An exciton in an anisotropic sheet

The reduced masses along x and y are 1 and 4/3. In effective atomic units H = ½p_x² + 0.375p_y² − 1/r. Enclose E, the third level with odd parity under x → −x and even parity under y → −y, in the 2D continuum.

Bounds are rounded outwards (lower ones down, upper ones up). Gaps and percentages come from the printed numbers.

Lowering every inverse mass to 0.75 leaves a Coulomb level with n = 7/2, so E ≥ −1/(2·0.75·3.5²) ≥ −0.05443.

To prove E ≥ ε, show that H − ε has at most two negative eigenvalues. For a share t of the kinetic energy, write H − ε = [t(p² + λ²)/2 − 1/r] + W. The bracket is diagonal in the Sturmians, which are Coulomb functions with the common exponent λ and ⟨1/r⟩ = 1. Its entries are tλn − 1, with n = radial nodes + |m| + ½, so only the first few are negative. W is a sum of squares ‖Xψ‖². Projecting each Xψ on a few Sturmians can only lower it, and leaves a finite matrix (Bazley–Fox).

Take t = 0.75, λ = 0.36 and ε = −0.04861, so that W = 0.125p_x² + 0.00001. Drop the last term, which is positive. Let c₁ to c₉ be ψ's coefficients on (n, abs(m)) = (3/2, 1), (5/2, 1), (7/2, 1), (7/2, 3), (9/2, 1), (9/2, 3), (11/2, 1), (11/2, 3), (11/2, 5). The bracket is nonnegative on all others, and on these it gives
  −0.595c₁² − 0.325c₂² − 0.055c₃² − 0.055c₄² + 0.215c₅² + 0.215c₆² + 0.485c₇² + 0.485c₈² + 0.485c₉².
Projected on n ≤ 9/2, the term in p_x² adds
  0.05014(c₁ + (25√3/78)c₂ − (7√6/312)c₃ − 0.4966c₄ − (3√10/104)c₅ − (3√70/104)c₆ − (√15/78)c₇ − (√70/78)c₈)²
  + 0.06490(c₂ + (9√2/20)c₃ + (√30/100)c₄ − (3√30/100)c₅ − 0.4347c₆ − (√5/25)c₇ − (√210/75)c₈)²
  + 0.07594(c₃ + (√15/45)c₄ + (7√15/45)c₅ + (√105/135)c₆ − (2√10/45)c₇ − 0.3036c₈)²
  + 0.06125(c₄ + (3√7/49)c₆ − (2√7/49)c₈ − (6√35/49)c₉)²
  + 0.07875(c₅ + (√7/21)c₆ + (√6/3)c₇ + (2√7/21)c₈)²
  + 0.03214(c₆ + (1/2)c₈ + (√5/10)c₉)²
  + 0.02250(c₇)²
  + 0.02250(c₈)²
  + 0.02250(c₉)².
The sum has the diagonal −0.545, −0.245, 0.0474, 0.0194, 0.323, 0.266, 0.562, 0.531, 0.541. Eliminating c₉ down to c₁ gives the pivots 0.541, 0.531, 0.561, 0.265, 0.316, 0.015, 0.033, −0.314, −0.590. With only two negative pivots, E ≥ −0.04861.

Now every square is projected on n ≤ N + 1 and abs(m) ≤ max abs(m) + 1. The upper bound is Rayleigh–Ritz's on n ≤ N, with its own λ, and both are checked in interval arithmetic.
N | max abs(m) | functions | λ | t | lower | upper | gap/binding | seconds, given λ
7/2 | 3 | 4 | 0.35 | 0.75 | −0.04735 | −0.04645 | 0.019 | 0.06
11/2 | 5 | 9 | 0.35 | 0.74 | −0.047115 | −0.047062 | 0.0011 | 0.06
15/2 | 7 | 16 | 0.35 | 0.74 | −0.0470898 | −0.0470794 | 2.2e-4 | 0.07
21/2 | 10 | 30 | 0.35 | 0.74 | −0.0470833 | −0.04708035 | 6.3e-5 | 0.07
29/2 | 11 | 54 | 0.35 | 0.74 | −0.04708137 | −0.047080419 | 2.0e-5 | 0.08
41/2 | 13 | 98 | 0.35 | 0.74 | −0.04708071 | −0.047080428 | 6.0e-6 | 0.1
57/2 | 16 | 168 | 0.35 | 0.74 | −0.047080511 | −0.047080429 | 1.7e-6 | 0.1
81/2 | 20 | 310 | 0.35 | 0.74 | −0.047080451 | −0.047080429 | 4.7e-7 | 0.3
The binding energy obeys 0.047080429 ≤ −E ≤ 0.047080451, and relative gaps use its lower end. The earlier lower bounds fall short of the best upper one by 16% (heaviest mass) and 3.2% (the worked projection).

At N = 29/2 and ε = −0.04708137, W = 0.13p_x² + 0.005p_y² + 0.00175637. Without the term in p_x², the bound is −0.0550; without p_y², the bound is −0.04739.

Keeping only the lowest angular momenta, at N = 29/2 and the same λ, with t searched afresh:
max abs(m) | its weight in ψ at N = 81/2 (uncertified) | lower | upper
1 | 0.0455 | −0.087 | −0.0435
3 | 0.9463 | −0.047132 | −0.04675
5 | 0.0081 | −0.0470818 | −0.0470775
7 | 4.2e-5 | −0.04708137 | −0.047080402
9 | 1.9e-7 | −0.04708137 | −0.047080418

The best Ritz function's moments (uncertified) are ⟨1/r⟩ ≈ 0.0942, ⟨x²⟩ ≈ 80.0, ⟨y²⟩ ≈ 91.8, ⟨p_x²⟩ ≈ 0.0493 and ⟨p_y²⟩ ≈ 0.0598.

Other levels, bounded the same way:
sector | level | lower | upper | level − E ≥ | ≤
even in x, even in y | 1 | −2.30499 | −2.30468 | −2.25791 | −2.25759
even in x, odd in y | 1 | −0.275029 | −0.275026 | −0.227949 | −0.227945
odd in x, odd in y | 1 | −0.092016 | −0.092014 | −0.044936 | −0.044933
odd in x, even in y | 1 | −0.238216 | −0.238192 | −0.191136 | −0.191111

Varying the mass along y:
mass along y | binding at least | at most
0.4 | 0.033153 | 0.033155
14/15 | 0.040165 | 0.040167
4/3 | 0.047080 | 0.047081
28/15 | 0.054807 | 0.054810